A sum of squares for free fermions on a graph of eight sites and ten bonds

The c are fermion operators, and n = c†c. There are N particles. Enclose the lowest eigenvalue E₀ of
  H = −2n₁ − 2n₈ − (c†₁c₂ + 3c†₂c₃ + c†₂c₄ + c†₂c₅ + 3c†₃c₆ + c†₄c₆ + c†₄c₇ + c†₅c₆ + c†₅c₇ + c†₆c₈ + h.c.); N = 3

Bounds are rounded outwards (lower ones down, upper ones up). Unless stated otherwise, percentages come from the rounded numbers as printed.

The aim is to write the energy as a constant plus squares A†A, whose means cannot be negative. H is unchanged by complex conjugation and the site permutations (4 5) and (1 8)(2 6). Average the ground state over the group that these generate, and write ≃ between operators that then have equal means. Then H ≃ −4n₁ − 4c†₁c₂ − 12c†₂c₃ − 8c†₂c₄ − 4c†₄c₇. Take
  A₁ = 4c₅ − 3c₇
    A₁†A₁ = 16n₅ + 9n₇ − (12c†₅c₇ + h.c.) ≃ 16n₄ + 9n₇ − 24c†₄c₇
  A₂ = c₁ + c₂ − 7c₃ − 4c₄ − c₅ + 9c₆ − 3c₈
    A₂†A₂ = n₁ + n₂ + 49n₃ + 16n₄ + n₅ + 81n₆ + 9n₈ + (c†₁c₂ − 7c†₁c₃ − 4c†₁c₄ − c†₁c₅ + 9c†₁c₆ − 3c†₁c₈ − 7c†₂c₃ − 4c†₂c₄ − c†₂c₅ + 9c†₂c₆ − 3c†₂c₈ + 28c†₃c₄ + 7c†₃c₅ − 63c†₃c₆ + 21c†₃c₈ + 4c†₄c₅ − 36c†₄c₆ + 12c†₄c₈ − 9c†₅c₆ + 3c†₅c₈ − 27c†₆c₈ + h.c.) ≃ 10n₁ + 82n₂ + 49n₃ + 17n₄ − 52c†₁c₂ + 28c†₁c₃ + 20c†₁c₄ + 12c†₁c₆ − 6c†₁c₈ − 140c†₂c₃ − 100c†₂c₄ + 18c†₂c₆ + 70c†₃c₄ + 8c†₄c₅
  A₃ = c₂ − 2c₃ + 2c₅
    A₃†A₃ = n₂ + 4n₃ + 4n₅ − (2c†₂c₃ − 2c†₂c₅ + 4c†₃c₅ + h.c.) ≃ n₂ + 4n₃ + 4n₄ − 4c†₂c₃ + 4c†₂c₄ − 8c†₃c₄
  A₄ = c†₁ − 3c†₂ − 6c†₃ − 2c†₄ − 3c†₅ − 4c†₆ − 4c†₈
    A₄†A₄ = 91 − n₁ − 9n₂ − 36n₃ − 4n₄ − 9n₅ − 16n₆ − 16n₈ + (3c†₁c₂ + 6c†₁c₃ + 2c†₁c₄ + 3c†₁c₅ + 4c†₁c₆ + 4c†₁c₈ − 18c†₂c₃ − 6c†₂c₄ − 9c†₂c₅ − 12c†₂c₆ − 12c†₂c₈ − 12c†₃c₄ − 18c†₃c₅ − 24c†₃c₆ − 24c†₃c₈ − 6c†₄c₅ − 8c†₄c₆ − 8c†₄c₈ − 12c†₅c₆ − 12c†₅c₈ − 16c†₆c₈ + h.c.) ≃ 91 − 17n₁ − 25n₂ − 36n₃ − 13n₄ − 26c†₁c₂ − 36c†₁c₃ − 30c†₁c₄ − 16c†₁c₆ + 8c†₁c₈ − 84c†₂c₃ − 70c†₂c₄ − 24c†₂c₆ − 60c†₃c₄ − 12c†₄c₅
  (Σn − 3) ≃ −3 + 2n₁ + 2n₂ + n₃ + 2n₄ + n₇, whose mean is 0
Let W = 12A₁†A₁ + 4A₂†A₂ + 12A₃†A₃ + 3A₄†A₄ − 136(Σn − 3), and compare it with the energy term by term:
operator | coefficient in W | in 72H
c†₁c₂ | 4·(−52) + 3·(−26) = −286 | −288
c†₂c₃ | 4·(−140) + 12·(−4) + 3·(−84) = −860 | −864
c†₂c₄ | 4·(−100) + 12·4 + 3·(−70) = −562 | −576
c†₄c₇ | 12·(−24) = −288 | −288
n₁ | 4·10 + 3·(−17) − 136·2 = −283 | −288
n₄ | 12·16 + 4·17 + 12·4 + 3·(−13) − 136·2 = −3 | 0
n₇ | 12·9 − 136 = −28 | 0
c†₁c₃ | 4·28 + 3·(−36) = 4 | 0
c†₁c₄ | 4·20 + 3·(−30) = −10 | 0
c†₁c₆ | 4·12 + 3·(−16) = 0 | 0
c†₁c₈ | 4·(−6) + 3·8 = 0 | 0
n₂ | 4·82 + 12 + 3·(−25) − 136·2 = −7 | 0
c†₂c₆ | 4·18 + 3·(−24) = 0 | 0
n₃ | 4·49 + 12·4 + 3·(−36) − 136 = 0 | 0
c†₃c₄ | 4·70 + 12·(−8) + 3·(−60) = 4 | 0
c†₄c₅ | 4·8 + 3·(−12) = −4 | 0
1 | 3·91 − 136·(−3) = 681 | 0
So 72H ≃ W − 681 − 5n₁ + 7n₂ + 3n₄ + 28n₇ − 2c†₁c₂ − 4c†₁c₃ + 10c†₁c₄ − 4c†₂c₃ − 14c†₂c₄ − 4c†₃c₄ + 4c†₄c₅. As ⟨W⟩ ≥ 0 and products of n's have means in [0, 1] and the other terms in [−½, ½], E₀ ≥ (−681 − 5 − 1 − 2 − 5 − 2 − 7 − 2 − 2)/72 = −707/72 ≥ −9.8195.

For an upper bound, take the product (unnormalized; a ket lists its sites' occupations, and its own creation operators stand in the order of those sites):
  |111000⟩ + 2|110010⟩ + 5|110001⟩ + 2|101010⟩ + 7|101001⟩ + |100110⟩ + 2|100101⟩ + 5|100011⟩ + 2|011001⟩ + |010101⟩ + 2|010011⟩ + |001011⟩ on sites 1, 2, 3, 4, 6 and 8, with ⟨c†₁c₂⟩ = ⟨c†₆c₈⟩ = 26/123, ⟨c†₂c₃⟩ = ⟨c†₃c₆⟩ = 1/3, ⟨c†₂c₄⟩ = ⟨c†₄c₆⟩ = 4/41, ⟨n₁⟩ = ⟨n₈⟩ = 113/123
  |00⟩ on sites 5 and 7
The blocks are created one after another. Between two of them, hopping has mean 0, and densities are independent. This gives −4·(26/123) − 12·(1/3) − 4·(4/41) = −644/123 from the hopping and −4·(113/123) = −452/123 from the site terms. So ⟨H⟩ = −1096/123 ≤ −8.9105.

Hence −9.8195 ≤ E₀ ≤ −8.9105, a gap of 17% of the energy that the trial state gains by hopping (5.236). Numerically (uncertified) E₀ ≈ −9.2355, so the lower bound has 64% of the slack. Of the unrounded lower bound's slack in the ground state, in shares rounded to add up, the squares in turn hold 11%, 7%, 4%, 29%, and the leftover terms 49%.